Two strictly correlated electrons in a dot of 7 squares

In the continuous plane, the density ρ is constant on unit squares, listed with their lowest corners: A (0,0) 0.1, B (1,0) 0.1, C (1,1) 0.1, D (2,1) 0.2, E (3,1) 0.3, F (4,1) 0.6, G (4,2) 0.6. Pairs at distance d repel with w = 1/d. V is the least mean repulsion of any plan, a joint distribution of the 2 positions with density ρ.

Bounds on V are rounded outwards (lower ones down, upper ones up). Gaps come from the printed numbers.

With ∫rρ = (7.3, 3.4) and ∫r²ρ ≈ 36.533, the mean d² of a pair is at most about 2(36.533 − 64.85/2) = 8.216, which would need a fixed centre of mass. As w is falling and convex in d², V ≥ 0.348.

A plan on cell centres becomes a continuous one, with the same distances, when all particles slide together across their cells. This one gives V ≤ 0.597:
probability | cells | d² | repulsion, rounded
0.1 | AF | 17 | 0.2425
0.1 | BF | 10 | 0.3162
0.1 | CF | 9 | 0.3333
0.1 | DF | 4 | 0.5000
0.1 | DG | 5 | 0.4472
0.3 | EG | 2 | 0.7071
0.2 | FG | 1 | 1.0000

For a lower bound, take any plan and round each coordinate up or down at random, independently and without bias, to a mesh of spacing h. That adds a variance of h²/6 on average, so if w″ ≤ κ the repulsion rises by at most κh²/6 for each pair and axis, or κh²/3 in all. Lowering 1/d to (3c² − d²)/(2c³) for d < c makes κ = 2/c³. Whatever the plan, each cell's weight goes equally to its corners, giving node occupations m. So for any potential u on the nodes, the rounded plan costs at least the mesh bound, Σmu + min(repulsion − Σu), minimized over all their configurations. For h = 1 and c = 2.1, with an optimal u rounded:
y = 0, x = 0, 1, 2: m = 0.025, 0.05, 0.025; u = 0, 0.054, 0.13
y = 1, x = 0, 1, 2, 3, 4, 5: m = 0.025, 0.075, 0.1, 0.125, 0.225, 0.15; u = 0.019, 0.093, 0.179, 0.31, 0.404, 0.353
y = 2, x = 1, 2, 3, 4, 5: m = 0.025, 0.075, 0.125, 0.375, 0.3; u = 0.11, 0.196, 0.361, 0.491, 0.404
y = 3, x = 4, 5: m = 0.15, 0.15; u = 0.361, 0.31
Rounded down, Σmu is 0.6824 and the minimum is −0.2678, with particles at (1, 1) and (4, 2).

Finer meshes, with upper bounds from sliding plans across cells of side h (the best of which stands for V in gap/V), give
h | nodes | c | mesh bound | κh²/3, rounded up | V ≥ | V ≤ | gap/V | time
1 | 16 | 2.1 | 0.414 | 0.072 | 0.342 | 0.597 | 53% | 0.01 s
1/2 | 45 | 1.8 | 0.457 | 0.029 | 0.428 | 0.501 | 15% | 0.01 s
1/3 | 88 | 1.7 | 0.468 | 0.016 | 0.452 | 0.487 | 7.3% | 0.02 s
1/4 | 145 | 1.6 | 0.4725 | 0.0102 | 0.4623 | 0.4825 | 4.2% | 0.04 s
1/6 | 301 | 1.6 | 0.4746 | 0.0046 | 0.4700 | 0.4797 | 2.0% | 0.1 s
1/8 | 513 | 1.6 | 0.4755 | 0.0026 | 0.4729 | 0.4787 | 1.2% | 0.3 s

Averages over the finest plan (uncertified):
one electron in | its partner's position | distance
A, around (0.5, 0.5) | (4.1, 1.8) | 3.8
B, around (1.5, 0.5) | (4.3, 2.1) | 3.2
C, around (1.5, 1.5) | (4.4, 1.7) | 3.0
D, around (2.5, 1.5) | (4.7, 1.9) | 2.3
E, around (3.5, 1.5) | (4.5, 2.1) | 1.9
F, around (4.5, 1.5) | (2.8, 1.9) | 2.3
G, around (4.5, 2.5) | (3.4, 1.1) | 2.0